The saturation field of the spin-1 XXZ bond-alternating chain with single-ion anisotropy

Each cell n ∈ ℤ has spins aₙ and bₙ of length 1 (ħ = 1), and

H = H₀ − h Sᶻ_total, with H₀ = Σₙ [−(aˣₙbˣₙ + aʸₙbʸₙ) − 2 aᶻₙbᶻₙ + 0.25 (bˣₙaˣₙ₊₁ + bʸₙaʸₙ₊₁) + 0.5 bᶻₙaᶻₙ₊₁ + (aᶻₙ)² + (bᶻₙ)²].

Bracket h_sat, the least h at which the polarized state is a ground state.

Bounds and percentage ranges are rounded outwards (lower ends down, upper ends up). Excesses come from the printed numbers.

The polarized state has ⟨H₀⟩ = −2 × 1 + 0.5 × 1 + 2 × 1 = 0.5 per cell. A magnon (one spin lowered by a step) of momentum k costs an eigenvalue of h + T, where the Hermitian matrix T has

T_aa = 0.5, T_bb = 0.5, T_ab = −1 + 0.25 e^(−ik).

With u = cos k, det(h + T) = h² + h + 0.5u − 0.8125. This is (h − 0.25)(h + 1.25) at k = 0 and (h − 0.75)(h + 1.75) at k = π. Over all k, the largest root in h occurs at k = π. Below it a magnon lowers the energy, so h_sat ≥ h₁ = 0.75, where det(h + T) = 0.5(u + 1).

For each spin let ν = s − Sᶻ and β = S⁺/√(2s). Then, summing the quadratic form over sites, H = const + β†(h + T)β + V, with

V = Σₙ [−2 ν(aₙ)ν(bₙ) + 0.5 ν(bₙ)ν(aₙ₊₁) + (h + 2.5) ν(aₙ)(ν(aₙ) − 1)/2 + (h + 2.5) ν(bₙ)(ν(bₙ) − 1)/2].

At h = 0.75, with |A|² = A†A, β†(h + T)β = Σₙ [(1/2) |a⁺ₙ − b⁺ₙ|² + (1/8) |b⁺ₙ + a⁺ₙ₊₁|²]. Magnons attract through ν(aₙ)ν(bₙ), so h₁ might not suffice.

N magnons that change H₀ by E prove h_sat ≥ −E/N. A site named twice is lowered twice. On Bloch sums of the magnon pairs a₁a₁, a₁b₁, a₁a₂ and b₁b₁ with momentum π, H₀ changes by [[3, −1, 0, 0], [−1, −1, 0.25, −1], [0, 0.25, 1, 0], [0, −1, 0, 3]], with lowest level at most −1.4724, so h_sat ≥ 0.7362, not yet above h₁. Each row below limits the span from the first magnon to the last, in sites ordered a₁, b₁, a₂, …, which cramps the larger N.

N | greatest span | states | momentum | mean span | h_sat ≥ | above h₁?
2 | 48 | 98 | 0 | 1.4 | 0.8038 | yes
3 | 24 | 648 | π | 9.4 | 0.7860 | yes
4 | 12 | 860 | 0 | 7.7 | 0.7968 | yes
5 | 8 | 756 | π | 6.7 | 0.7355 | no
6 | 6 | 432 | 0 | 5.0 | 0.6111 | no

The two magnons favour a₁b₁ (66%), a₁a₂ (5.9%) and b₁b₂ (5.9%), with the rest spread over other configurations.

From above, H is the sum of the translates of

K = −(aˣ₁bˣ₁ + aʸ₁bʸ₁) − 2 aᶻ₁bᶻ₁ + (1/4) (bˣ₁aˣ₂ + bʸ₁aʸ₂) + (1/2) [bᶻ₁aᶻ₂ + (aᶻ₁)² + (aᶻ₂)²] + (bᶻ₁)² − h[(1/2) (aᶻ₁ + aᶻ₂) + bᶻ₁],

whose polarized state lies below all its states with 1, 2, 3 and 4 magnons beyond h ≈ 2.058, 1.068, 0.578 and 0.401 respectively (no larger number needs more than the highest of these), so h_sat ≤ 2.058. Longer runs of sites, and added terms that cancel between translates, give these upper bounds:

best cluster tried of each length | equal shares | best terms added | excess over 0.8038 | time
a₁b₁a₂ | 2.058 | 0.836 | 4.0% | 0.05 s
a₁…b₂ | 1.00001 | 0.833 | 3.6% | 0.1 s
a₁…a₃ | 1.803 | 0.820 | 2.0% | 0.2 s
b₁…a₄ | 1.529 | 0.818 | 1.8% | 1 s

So 0.8038 ≤ h_sat ≤ 0.818, which exceeds h₁ by 7.1 to 9.1%. The lower bound comes from the row with N = 2 and greatest span 48, and the upper from the row b₁…a₄, by separate certificates that are not printed.

With coupling g on (aᶻₙ)² + (bᶻₙ)², and 2, 3 and 4 magnons kept within spans of only 32, 16 and 10 sites, which can understate or hide their binding:

g | h₁ | reached at | from 2 to 4 magnons | best upper bound on b₁…a₄
0.5 | 0.25 | k = π | 0.5113 (N = 4) | 0.5117
1.5 | 1.25 | k = π | 1.2762 (N = 2) | 1.2899
2 | 1.75 | k = π | 1.7598 (N = 2) | 1.7706
3 | 2.75 | k = π | not needed | 2.7501